Barta's bound for the XY model on a 20-site fragment of the honeycomb lattice

For 20 spins 1/2, H = Σ (SᵢˣSⱼˣ + SᵢʸSⱼʸ) over 22 bonds: 1–2, 1–3, 2–4, 3–6, 4–5, 4–7, 6–7, 7–8, 8–9, 8–10, 9–11, 10–12, 11–13, 12–13, 13–14, 14–15, 14–17, 15–18, 16–17, 17–19, 18–20, 19–20. Bound the lowest energy E with total Sᶻ = 0, and the step from E to the lowest energy with Sᶻ = 1.

Bounds are rounded outwards (lower ones down, upper ones up) unless marked “about”, and the stars' minima are rounded down. Errors and the step's range come from the printed bounds.

Rotating the sublattice {1,4,6,8,11,12,14,16,18,19} by π about z (Marshall) makes every exchange element −1/2, so E ≥ min Hψ/ψ for any ψ > 0 on the 184,756 configurations with 10 spins down. If a counts antiparallel bonds, ψ = 1 has Hψ/ψ = −0.5a. As a is at most 22 and averages 22×2×10×10/(20×19) = 220/19, −11 ≤ E ≤ −5.789.

Take ψ = tᵃ with t = 1.19. Exchanging an antiparallel bond's spins adds −½t^(the change in a) to the diagonal energy. The worst configuration at each a:
a | configurations | down spins of the worst | Hψ/ψ
22 | 2 | {1,4,6,8,11,12,14,16,18,19} | −½(10t⁻² + 8t⁻³ + 4t⁻⁴) ≥ −6.902
20 | 52 | {1,4,6,9,10,13,14,16,18,19} | −½(6t⁻¹ + 12t⁻² + 2t⁻³) ≥ −7.352
19 | 128 | {2,3,5,7,8,11,12,14,17,18} | −½(t + 2 + 4t⁻¹ + 9t⁻² + 3t⁻³) ≥ −7.344
18 | 686 | {2,3,5,7,8,11,12,15,17,19} | −½(t² + 3 + 6t⁻¹ + 7t⁻² + t⁻³) ≥ −7.498
17 | 1832 | {1,3,5,7,8,11,12,14,17,18} | −½(t² + t + 5 + 4t⁻¹ + 4t⁻² + 2t⁻³) ≥ −7.490
16 | 5146 | {1,3,5,7,8,11,12,15,17,19} | −½(2t² + 6 + 6t⁻¹ + 2t⁻²) ≥ −7.644
15 | 11,156 | {2,3,5,6,9,10,11,14,17,18} | −½(t³ + 3t + 6 + 3t⁻¹ + 2t⁻²) ≥ −7.595
14 | 18,734 | {1,4,6,7,11,12,13,16,18,19} | −½(2t⁴ + 2t² + 4 + 2t⁻¹ + 4t⁻²) ≥ −7.675
13 | 26,120 | {2,3,5,6,9,10,14,15,17,19} | −½(t⁴ + t³ + 3t² + 4 + 3t⁻¹ + t⁻²) ≥ −7.583
12 | 30,866 | {2,3,5,8,9,10,14,15,17,19} | −½(2t⁴ + 5t² + 2 + t⁻¹ + 2t⁻²) ≥ −7.672
11 | 30,316 | {1,3,5,8,9,10,14,16,17,18} | −½(t⁴ + t³ + 6t² + 1 + t⁻¹ + t⁻²) ≥ −7.367
10 | 25,494 | {1,3,5,8,9,10,14,15,17,19} | −½(2t⁴ + 8t²) ≥ −7.670
9 | 17,720 | {1,3,5,8,9,10,14,15,16,17} | −½(2t⁴ + t³ + 6t²) ≥ −7.097
8 | 9822 | {1,2,3,8,9,10,14,15,16,17} | −½(2t⁴ + 2t³ + 4t²) ≥ −6.523
7 | 4524 | {1,3,6,7,8,9,14,15,16,17} | −½(2t⁴ + 2t³ + 3t²) ≥ −5.815
6 | 1610 | {1…5,9,11,13,14,15} | −½(2t⁴ + 2t³ + 2t²) ≥ −5.107
5 | 408 | {1,2,8…15} | −½(2t⁴ + t³ + 2t²) ≥ −4.265
4 | 114 | {1…7,11,12,13} | −½(2t⁴ + 2t²) ≥ −3.422
3 | 20 | {1,3,6…13} | −½(2t⁴ + t²) ≥ −2.714
2 | 6 | {1…9,11} | −½(2t³) ≥ −1.686
So E ≥ −7.675. Raising t worsens the row a = 14, and lowering it a = 16. Numerically, those values of a hold 18% and 17% of the true state's weight.

For comparison, a star of d bonds with Sᶻ = m has its lowest level at −Δ/4 − ½√((d+1)²/4 + (Δ² − 1)m²) if |m| ≤ (d − 1)/2, where Δ = 0 is the zz coupling. Its polarized states, at Δd/4, lie higher. H is the sum of the stars of 1, 2 and 3 bonds around {1,4,6,8,11,12,14,16,18,19}, with the minima −2/4, −½√(1.5² − 1×0.5²) and −4/4, so E ≥ −0.5 − 6×0.708 − 3×1 = −7.748.

The eigenvector certifies −6.77051 ≤ E ≤ −6.77050. Barta's and Rayleigh's bounds, each optimized, with parameters counted after symmetry and errors relative to that upper end:
  tᵃ (1 parameter, 0.2 s): −7.648 (13%) and −6.503 (4.0%)
  a factor per bond (10 parameters, 0.6 s): −7.461 (10%) and −6.555 (3.2%)
  + pairs at distance 2 (23 parameters, 0.9 s): −7.113 (5.1%) and −6.678 (1.4%)
  + all pairs (74 parameters, 10 s): −6.918 (2.2%) and −6.7632 (0.11%)
Rayleigh's best t is about 1.290, and at its unrounded value Barta's bound is about −9.4.

With 9 spins down, such functions give [−6.87, −6.7104]. So by them alone the step lies between −6.87 + 6.7632 = −0.1068 and −6.7104 + 6.918 = 0.2076, which doesn't even show its sign. That sector's eigenvector certifies [−6.71673, −6.71672], and the two eigenvectors narrow the difference to [0.05377, 0.05379].